A ground-state bootstrap for a spin-½ chain with YY, X and Z terms

Each site n ∈ ℤ has a spin ½, with Pauli matrices Xₙ, Yₙ, Zₙ, and

H = Σₙ [YₙYₙ₊₁ − Xₙ − 0.25 Zₙ].

Without a trial state, bound ⟨ZₙXₙ₊₂⟩ and the energy per site, e, in every translation-invariant ground state.

Bounds are rounded outwards (lower ones down, upper ones up). Widths and percentages come from the printed bounds.

A ground state is stationary and no local operator A can lower its energy, so ⟨[H, A]⟩ = 0 and ⟨A†[H, A]⟩ ≥ 0. Here

[H, Xₙ] = 2i(−0.25Yₙ − Yₙ₋₁Zₙ − ZₙYₙ₊₁),
[H, Yₙ] = 2i(0.25Xₙ − Zₙ),
[H, Zₙ] = 2i(Yₙ + Yₙ₋₁Xₙ + XₙYₙ₊₁).

A semidefinite program over locally translation-invariant density matrices on three spins gives only ⟨ZₙXₙ₊₂⟩ ≥ −1. Each line adds one equation, or the real part of one inequality, rescaled and with its strings translated to the origin. It was picked for its gain and brevity, from up to 12 violated ones tried at that step. Its value at the previous optimum and the program's new bound follow.
- A = Y₂ + 2iZ₂ + Y₁X₂: ⟨28X₁ + 3Z₁ + X₁Z₂ − 44Y₁Y₂ − 4Z₁Z₂ − 16Y₁Y₃ + 4Y₁X₂Y₃⟩ ≥ 32 (was 0.00), and now ⟨ZₙXₙ₊₂⟩ ≥ −0.489.
- A = 2Y₁ + 2iZ₁ + X₁Y₂: ⟨22X₁ + 3Z₁ − 24Y₁Y₂ + Z₁X₂ − 4Z₁Z₂ − 8Y₁Y₃ + 4Y₁X₂Y₃⟩ ≥ 24 (was 20.78), and now ⟨ZₙXₙ₊₂⟩ ≥ −0.310.
- A = Y₁: ⟨X₁ − 4Z₁⟩ = 0 (was 1.59), and now ⟨ZₙXₙ₊₂⟩ ≥ −0.259.
- A = Y₁Z₂: ⟨4X₁ + X₁Z₂ + 4Y₁Y₂ − 4Z₁Z₂ + 4Y₁X₂Y₃⟩ = 0 (was 1.67), and now ⟨ZₙXₙ₊₂⟩ ≥ −0.202.

Starting afresh from ⟨ZₙXₙ₊₂⟩ ≤ 1:
- A = 2Y₁ + 2iZ₁ + X₁Y₂: ⟨22X₁ + 3Z₁ − 24Y₁Y₂ + Z₁X₂ − 4Z₁Z₂ − 8Y₁Y₃ + 4Y₁X₂Y₃⟩ ≥ 24 (was 0.00), and now ⟨ZₙXₙ₊₂⟩ ≤ 0.497.
- A = Y₁: ⟨X₁ − 4Z₁⟩ = 0 (was −0.96), and now ⟨ZₙXₙ₊₂⟩ ≤ 0.400.
- A = Z₁Y₂: ⟨4X₁ + 4Y₁Y₂ + Z₁X₂ − 4Z₁Z₂ + 4Y₁X₂Y₃⟩ = 0 (was 1.28), and now ⟨ZₙXₙ₊₂⟩ ≤ 0.379.
- A = Y₁Y₂Y₃: ⟨X₁Y₂Y₃ + Y₁X₂Y₃ + Y₁Y₂X₃ − 4Y₁Y₂Z₃ − 4Y₁Z₂Y₃ − 4Z₁Y₂Y₃⟩ = 0 (was −1.26), and now ⟨ZₙXₙ₊₂⟩ ≤ 0.354.

Starting afresh from e ≤ 1.355:
- A = 2X₂ + Y₁Y₂ + 2iY₁Z₂: ⟨24X₁ + 5Z₁ − 8X₁X₂ − X₁Z₂ − 36Y₁Y₂ − 2Z₁X₂ + 4Z₁Z₂ − 16Y₁Y₃ + 4Y₁X₂Y₃⟩ ≥ 24 (was −58.65), and now e ≤ −0.433.
- A = 2Y₂ + 2iZ₂ − iZ₁X₂: ⟨28X₁ + Z₁ − 32Y₁Y₂ + 2Z₁X₂ + 8Z₁Z₂ + 8Y₁X₂Y₃⟩ ≥ 32 (was 8.38), and now e ≤ −0.872.
- A = 2Y₂ + 2iZ₂ + Y₁X₂: ⟨22X₁ + 3Z₁ + X₁Z₂ − 24Y₁Y₂ − 4Z₁Z₂ − 8Y₁Y₃ + 4Y₁X₂Y₃⟩ ≥ 24 (was 18.26), and now e ≤ −1.053.

The state may be averaged over complex conjugation and over the Pauli strings that commute with H, which settles many equations. With the remaining ones that fit the window (for single strings A within it), and the inequalities of all A on k adjacent spins, the bounds are as follows. Widths are those of e, relative to the estimate |e| ≈ 1.29358 from the trial state below.

spins | k | equations | ⟨ZₙXₙ₊₂⟩ | e | width / |e| | time
3 | 2 | 6 | −0.060 to 0.301 | −1.355 to −1.140 | 17% | 0.06 s
4 | 3 | 28 | 0.096 to 0.169 | −1.327 to −1.233 | 7.3% | 0.5 s
5 | 3 | 120 | 0.102 to 0.168 | −1.315 to −1.256 | 4.6% | 2 s
6 | 3 | 496 | 0.104 to 0.163 | −1.309 to −1.268 | 3.2% | 49 s

A matrix-product state of bond dimension 32 has ⟨ZₙXₙ₊₂⟩ = 0.1259 and proves e ≤ −1.29358. On five spins:

conditions | ⟨ZₙXₙ₊₂⟩
equations only | −0.441 to 0.392
equations, k = 1 | 0.035 to 0.215
equations, k = 2 | 0.071 to 0.177
equations, k = 3 | 0.102 to 0.168
e ≤ −1.29358 only | −0.019 to 0.275
equations, k = 3, e ≤ −1.29358 | 0.102 to 0.149

The interval from commutators, of width 0.066, is 4.5 times narrower than the one from the trial energy, of width 0.294. On five spins positivity alone gives e ≥ −1.315, and commutators add nothing to these digits. Without a trial state, the best bounds are 0.104 ≤ ⟨ZₙXₙ₊₂⟩ ≤ 0.163 and −1.309 ≤ e ≤ −1.268. They come from the first table's row for six spins. The programs' certificates are not printed.